Is the CCSD density matrix that of any state? Chlorine trifluoride (ClF₃) with Cl–F2 at 2.9 Å, (4e, 4o)

The model geometry is planar C2v, with these bond lengths in Å: Cl–F1 1.63; Cl–F2, Cl–F3 1.72. Angle: F1–Cl–F2 87°. From there Cl–F2 is set to 2.9 Å, the pieces moving rigidly. H is the Coulomb Hamiltonian of 4 electrons in the 4 natural orbitals of a ¹A′ CASSCF/cc-pVDZ solution, with 20 inner orbitals (15 a′, 5 a″) kept full. This finite model is defined by its integrals in double precision, and its lower bounds say nothing about the continuum.

Orbitals (Cs labels; main atomic weights):
1 (a′): σ(Cl–F1); F1 2p 63%, Cl 3p 34%
2 (a′): mixed; F2 2p 54%, F3 2p 21%
3 (a′): σ*(Cl–F2, Cl–F3); F2 2p 45%, Cl 3p 29%
4 (a′): σ*(Cl–F1); Cl 3p 49%, F1 2p 31%

The determinant Φ with occupations |2200⟩ lies at −757.2778 hartree. E is H's lowest singlet eigenvalue, in millihartree (mEh) from there, and −E will be called the correlation energy. Which positivity conditions do the CCSD moments break, and does that take the CCSD energy below E?

Energy bounds are rounded outwards (lower ones down, upper ones up), and the Hartree–Fock, MP2, CCSD and CCSD(T) energies towards E. The bounds' gaps, and the percentages that follow, come from the printed numbers, and are rounded up where marked ≤.

⟨H⟩ is linear in the one- and two-electron density matrices (the moments), so its minimum under conditions that every state obeys is a lower bound, here certified in interval arithmetic. The minimizing moments are called the optimum. With annihilators a, occupations n = a†a and their total N, ⟨B†B⟩ ≥ 0 for any linear combination B of monomials aa (D), a†a† (Q) or a†a (G). For aaa (T1) or a†aa (T2), the three-electron terms cancel in ⟨B†B + BB†⟩ ≥ 0. The moments are spin-invariant, and obey the sum rules ⟨X(N − 4)⟩ = ⟨XS_z⟩ = 0 for X = 1 or a†a.

Full CI (20 ¹A′ functions) gives a state Ψ with the leading weights |2200⟩ 0.615, |2020⟩ 0.355, |0202⟩ 0.017, |0022⟩ 0.0099, |0211⟩ 0.00087, |1111⟩ 0.00042. Ψ proves E ≤ −250.332 and is numerically exact, so a lower bound's gap to that is its own slack. MP2, CCSD (iterated from the CISD amplitudes) and CCSD(T) are floating-point values for the same H, on the restricted Hartree–Fock solution that Φ relaxes to. Its HOMO–LUMO gap is 0.24 hartree. In mEh from Φ, it lies at −21.227, MP2 at −181.664, CCSD at −249.298 and CCSD(T) at −251.570.

The CCSD moments are symmetrized matrix elements between its left (Λ) and right states. They obey the sum rules and give its energy, but since the two states differ, squares need not be positive. Like the optima, they are uncertified. In this selection, n with no arrow counts both spins.
rounded mean of | Ψ | CCSD | DQG+T1+T2 | DQG
n₁ | 1.942 | 1.943 | 1.942 | 1.940
n₂ | 1.267 | 1.271 | 1.267 | 1.271
n₃ | 0.733 | 0.730 | 0.733 | 0.729
n₄ | 0.058 | 0.057 | 0.058 | 0.059
a†₃↑a†₃↓a₂↓a₂↑ | −0.481 | −0.481 | −0.481 | −0.480
a†₄↑a†₄↓a₁↓a₁↑ | −0.163 | −0.164 | −0.163 | −0.164

An eigenvalue is the least value of a condition's mean square over B with coefficients of norm 1. For the CCSD moments:
condition | eigenvalue | its operator B
D | −0.0013 | 0.54 a₄↓a₃↑ − 0.54 a₄↑a₃↓ − 0.49 a₄↓a₄↑ − 0.29 a₃↓a₃↑ − 0.23 a₂↓a₂↑ + …
Q | −0.00082 | 0.57 a†₁↑a†₂↓ − 0.57 a†₁↓a†₂↑ − 0.52 a†₁↑a†₁↓ − 0.17 a†₂↑a†₂↓ − 0.14 a†₃↑a†₃↓ + …
G | −0.0015 | 0.40 a†₁↑a₄↑ + 0.40 a†₁↓a₄↓ − 0.38 a†₂↑a₄↑ − 0.38 a†₂↓a₄↓ − 0.27 a†₁↑a₃↑ + …
T1 | −0.00048 | 0.47 a₄↓a₃↑a₁↑ − 0.40 a₃↓a₂↑a₁↑ + 0.37 a₃↑a₂↓a₁↑ − 0.37 a₃↓a₃↑a₂↑ − 0.36 a₄↑a₃↓a₁↑ + …
T2 | −0.0069 | 0.61 a†₂↓a₃↓a₃↑ − 0.45 n₃↑a₂↑ − 0.45 n₃↓a₂↑ + 0.36 n₂↓a₂↑ − 0.18 n₄↓a₂↑ + …

CCSD violates D, for example on orbitals 3 [σ*(Cl–F2, Cl–F3)] and 4 [σ*(Cl–F1)]. For B = a₄↑a₃↑, B†B = n₃↑n₄↑ has the mean 0.0103 in Ψ, but −0.0003 in CCSD.

CCSD violates G, for example on orbitals 2 [mixed], 3 [σ*(Cl–F2, Cl–F3)] and 4 [σ*(Cl–F1)]. Take B₁ = a†₃↓a₂↓, B₂ = a†₂↑a₃↑ and B₃ = a†₂↑a₄↑.
rounded mean of | Ψ | CCSD
B₁†B₁ = n₂↓(1−n₃↓) = n₂↓ − n₂↓n₃↓ | 0.63296 | 0.63479
B₂†B₂ = (1−n₂↑)n₃↑ = n₃↑ − n₂↑n₃↑ | 0.36578 | 0.36418
B₃†B₃ = (1−n₂↑)n₄↑ = n₄↑ − n₂↑n₄↑ | 0.01082 | 0.00004
B₁†B₂ = a†₂↓a₃↓a†₂↑a₃↑ = a†₂↑a†₂↓a₃↓a₃↑ | −0.48056 | −0.48050
B₁†B₃ = a†₂↓a₃↓a†₂↑a₄↑ = −a†₂↑a†₂↓a₄↑a₃↓ | 0.00538 | 0.00904
B₂†B₃ = (1 − n₂↑)a†₃↑a₄↑ | −0.00266 | −0.00611
For B = 3B₁ + 4B₂ − 7B₃, the last column gives ⟨B†B⟩ = 9×0.63479 + 16×0.36418 + 49×0.00004 − 24×0.48050 − 42×0.00904 + 56×0.00611 = −0.02757, against 0.46886 in Ψ.

CCSD violates T1, for example on orbitals 1 [σ(Cl–F1)], 2 [mixed], 3 [σ*(Cl–F2, Cl–F3)] and 4 [σ*(Cl–F1)]. Take B₁ = a₄↓a₃↑a₁↑, B₂ = a₃↑a₂↓a₁↑ and B₃ = a₃↓a₂↑a₁↑ (braces are anticommutators).
rounded mean of | Ψ | CCSD
{B₁†, B₁} = n₁↑n₃↑n₄↓ + (1−n₁↑)(1−n₃↑)(1−n₄↓) = 1 − n₁↑ − n₃↑ − n₄↓ + n₁↑n₃↑ + n₁↑n₄↓ + n₃↑n₄↓ | 0.00062 | 0.00058
{B₂†, B₂} = n₁↑n₂↓n₃↑ + (1−n₁↑)(1−n₂↓)(1−n₃↑) | 0.00034 | 0.00022
{B₃†, B₃} = n₁↑n₂↑n₃↓ + (1−n₁↑)(1−n₂↑)(1−n₃↓) | 0.00019 | 0.00004
{B₁†, B₂} = −[n₁↑n₃↑ − (1−n₁↑)(1−n₃↑)]a†₄↓a₂↓ = (1 − n₁↑ − n₃↑)a†₄↓a₂↓ | −0.00004 | −0.00026
{B₁†, B₃} = [n₁↑ + (1−n₁↑)]a†₃↑a†₄↓a₃↓a₂↑ = a†₃↑a†₄↓a₃↓a₂↑ | −0.00012 | 0.00022
{B₂†, B₃} = [n₁↑ + (1−n₁↑)]a†₂↓a†₃↑a₃↓a₂↑ = a†₂↓a†₃↑a₃↓a₂↑ | 0.00004 | 0.00010
For B = B₁ + B₂ − B₃, the last column gives ⟨B†B + BB†⟩ = 0.00058 + 0.00022 + 0.00004 − 2×0.00026 − 2×0.00022 − 2×0.00010 = −0.00032, against 0.00123 in Ψ.

CCSD violates T2, for example on orbitals 1 [σ(Cl–F1)], 2 [mixed] and 3 [σ*(Cl–F2, Cl–F3)]. Take B₁ = a†₂↓a₃↓a₃↑, B₂ = n₁↑a₂↑ and B₃ = n₃↓a₂↑, with {B₁†, B₂} = 0.
rounded mean of | Ψ | CCSD
{B₁†, B₁} = (1−n₂↓)n₃↑n₃↓ + n₂↓(1−n₃↑)(1−n₃↓) = n₂↓ − n₂↓n₃↑ − n₂↓n₃↓ + n₃↑n₃↓ | 0.9979 | 0.9984
{B₂†, B₂} = n₁↑n₂↑ + n₁↑(1−n₂↑) | 0.9708 | 0.9713
{B₃†, B₃} = n₂↑n₃↓ + (1−n₂↑)n₃↓ | 0.3665 | 0.3648
{B₁†, B₃} = a†₃↓a₃↓a₂↑a†₃↑a†₃↓a₂↓ = −a†₃↑a†₃↓a₂↓a₂↑ | 0.4806 | 0.4805
{B₂†, B₃} = n₁↑n₂↑n₃↓ + n₁↑(1−n₂↑)n₃↓ = n₁↑n₃↓ | 0.3557 | 0.3647
For B = 4B₁ + 3B₂ − 8B₃, the last column gives ⟨B†B + BB†⟩ = 16×0.9984 + 9×0.9713 + 64×0.3648 − 64×0.4805 − 48×0.3647 = −0.1943, against 0.3276 in Ψ.

The lower bounds L are:
conditions | L | gap over −E | seconds
DQ | −293.556 | 17% | 0.01
DQG | −251.033 | 0.28% | 0.02
DQG+T1 | −250.374 | 0.017% | 0.02
DQG+T1+T2 | −250.333 | ≤ 0.00040% | 0.06
Each comes with an identity ⟨H⟩ − L = a sum of squares, which holds for any moments that obey the sum rules. Split by condition, the certificates found give, in mEh:
certificate | moments | D | Q | G | T1 | T2 | rounding | ⟨H⟩ − L
DQ | Ψ | 20.604 | 22.619 | – | – | – | 0.001 | 43.224
DQ | CCSD | 20.572 | 23.686 | – | – | – | 0.000 | 44.258
DQG | Ψ | 0.044 | 0.081 | 0.574 | – | – | 0.002 | 0.701
DQG | CCSD | 0.087 | 0.079 | 1.568 | – | – | 0.001 | 1.735
DQG+T1 | Ψ | 0.014 | 0.006 | 0.012 | 0.008 | – | 0.002 | 0.042
DQG+T1 | CCSD | 0.220 | 0.363 | 0.087 | 0.405 | – | 0.001 | 1.076
DQG+T1+T2 | Ψ | 0.000 | 0.000 | 0.000 | 0.000 | 0.000 | 0.001 | 0.001
DQG+T1+T2 | CCSD | 0.128 | 0.048 | 0.000 | 0.061 | 0.798 | 0.000 | 1.035

CCSD is at least 1.034 mEh above E (about 0.41% of −E), although no state has its moments. DQG already shows that CCSD(T) is below E, and DQG+T1+T2 puts it at least 1.237 mEh below (about 0.49% of −E). MP2 is at least 68.668 mEh above E (about 27% of −E).